Moment hierarchy for the spin-1/2 XY model on the bond-decorated body-centred cubic lattice

Spins 1/2 with Pauli matrices X, Y, Z sit on the infinite body-centred cubic lattice with an extra site on every bond. Its 3D cell has five sites (A, B1 to B4), and B1(0,0,−1) is B1 shifted by (0,0,−1) cells. Each cell's eight bonds are equivalent, with J = 1: A–B1, A–B1(0,0,−1), A–B2, A–B2(1,0,0), A–B3, A–B3(−1,−1,−1), A–B4, A–B4(0,1,0).
H = Σ J (XᵢXⱼ + YᵢYⱼ) counts each bond once. Bound the ground-state energy per site, e.

Bounds and proved ranges are rounded outwards (lower ends down, upper ends up). Gaps and percentages come from the printed numbers.

Let t be the mean of ⟨XX + YY⟩ over the bonds. Then e = 1.6 t. Averaged over spin rotations about z, a bond has ⟨XX⟩ = ⟨YY⟩ = t/2. Squares give a first bound. Products are symmetrized, so that anticommuting strings cancel, and a string outside H is bounded by ±1.
Call A site 0 and B1, B2, B3, B4, B1(0,0,−1), B2(1,0,0), B4(0,1,0), B3(−1,−1,−1) sites 1 to 8, with T₁ = X₀X₁+X₀X₂+X₀X₃+X₀X₄+X₀X₅+X₀X₆+X₀X₇+X₀X₈+Y₀Y₁+Y₀Y₂+Y₀Y₃+Y₀Y₄+Y₀Y₅+Y₀Y₆+Y₀Y₇+Y₀Y₈. For V = 12 + T₁,
  0 ≤ V² = 144 + 24T₁ + T₁².
On average T₁ = 8t and T₁² ≤ 144, so 192t ≥ −288.
Multiplying by 0.008333 gives e ≥ −2.39991 + R, with the remainder R = 0.00007 t (rounded away from zero). Since t ≥ −2, R ≥ −0.00014. So e ≥ −2.4001.

Any state bounds e from above. These repeat a unit along the given cell vectors, perhaps with commuting or disjoint gates on top, so that interval arithmetic can evaluate them on the infinite lattice.
optimized unit | repeated by | e ≤
five unentangled spins | (1,0,0) (0,1,0) (0,0,1) | −1.6 + 10⁻⁶
five spins with 8 commuting gates exp(−iθSᶻSᶻ), one a bond, in local axes | (1,0,0) (0,1,0) (0,0,1) | −1.7008
one 15-site cluster | (1,1,−1) (1,0,1) (0,1,1) | −1.6614
one 15-site cluster joined by three 4-site gates | (1,1,3) (1,0,0) (0,1,0) | −1.6998

The matrix ⟨P†Q⟩ over any list of operators is positive semidefinite in every state. A ground state averaged over symmetries keeps its energy, so entries can be equated under translations and 48 point operations, and many vanish or coincide by spin symmetries and time reversal. Optimizing over the remaining entries, or moments, is a semidefinite program, whose dual certificate is verified in interval arithmetic. Lists are centred on A and B1, with 1 included, and reach is the sum of an operator's sites' distances from the centre, in bonds. For example, with A, B1, B2, B3 as sites 0 to 3, the matrix's real part includes
P \ Q | X₀ | X₁ | X₂ | iZ₀Y₂ | iZ₀Y₃
X₀ | 1 | (1/2)t | (1/2)t | (1/2)t | (1/2)t
X₁ | (1/2)t | 1 | ⟨X₁X₂⟩ | 0 | 0
X₂ | (1/2)t | ⟨X₁X₂⟩ | 1 | −⟨Z₀Z₂⟩ | 0
iZ₀Y₂ | (1/2)t | 0 | −⟨Z₀Z₂⟩ | 1 | ⟨Y₂Y₃⟩
iZ₀Y₃ | (1/2)t | 0 | 0 | ⟨Y₂Y₃⟩ | 1

rung | operators added (how many at each centre) | moments | e ≥ | relative gap to −1.7008 | seconds
1 | X, Y, Z to reach 1 (27+9); H's own bond strings to reach 1 (16+4) | 10 | −2.2628 | 33% | <0.1
2 | X, Y, Z to reach 4 (297+351); H's own bond strings to reach 5 (144+60) | 294 | −2.2628 | 33% | 0.8
3 | other Pauli strings on bonds to reach 3 (112+112) | 436 | −1.7650 | 3.8% | 1
4 | products of spins two steps apart to reach 2 (324+135) | 970 | −1.7248 | 1.4% | 4
5 | X, Y, Z to reach 5 (753+465); H's own bond strings to reach 7 (256+256); other Pauli strings on bonds to reach 5 (504+210) | 2301 | −1.7234 | 1.3% | 24
Three-spin products live on connected triples. Here and below, a list inherits the bound of any list that it contains, where that is higher than its own solve gave.

Starting from rung 4's −1.7248, each group of operators is either dropped or extended by one shell, and the extensions' gains were used to choose rung 5:
operators | e ≥ if dropped | next reach (how many) | moments | e ≥ if extended
X, Y, Z | −1.7480 | 5 (753+465) | 1100 | −1.7246
H's own bond strings | −1.7253 | 7 (256+256) | 1419 | −1.7248
other Pauli strings on bonds | −1.7282 | 5 (504+210) | 1711 | −1.7246
products of spins two steps apart | −1.7650 | not run | – | –
three-spin products | absent | 2 (756+27) | 1697 | −1.7235
Dropping products of spins two steps apart costs most, 0.0402 or 168% of that rung's gap. Of the extensions that were run, that of three-spin products gains most, 0.0013 or 5.4% of that rung's gap. Adding other Pauli strings on bonds gained 0.4978 at first, but only 0.0034 of that is lost by dropping them now.

Rung 5 raises the −2.4001 worked out above to −1.7234, with a separate certificate that isn't printed. So −1.7234 ≤ e ≤ −1.7008, which is 0.1008 to 0.1234 below the unentangled state's −1.6. Quantum Monte Carlo on 1080 sites at temperature 1/10 gives an uncertified −1.7120 ± 0.0004, 50% of the way from the lower bound to the upper. Minimizing and maximizing a mean under rung 4 and e ≤ −1.7008 bounds it too.
symmetry-averaged mean | rung 5, uncertified | proved range
XX on A–A(1,0,0) (2 steps) | 0.431 | 0.351 to 0.492
XX on A–B1(1,0,0) (3 steps) | −0.451 | −0.499 to −0.370
XX on A–B1(−1,0,0) (3 steps) | −0.451 | −0.500 to −0.377
XX on A–A(1,1,0) (4 steps) | 0.422 | 0.277 to 0.523
XX on A–A(1,−1,0) (4 steps) | 0.422 | 0.284 to 0.530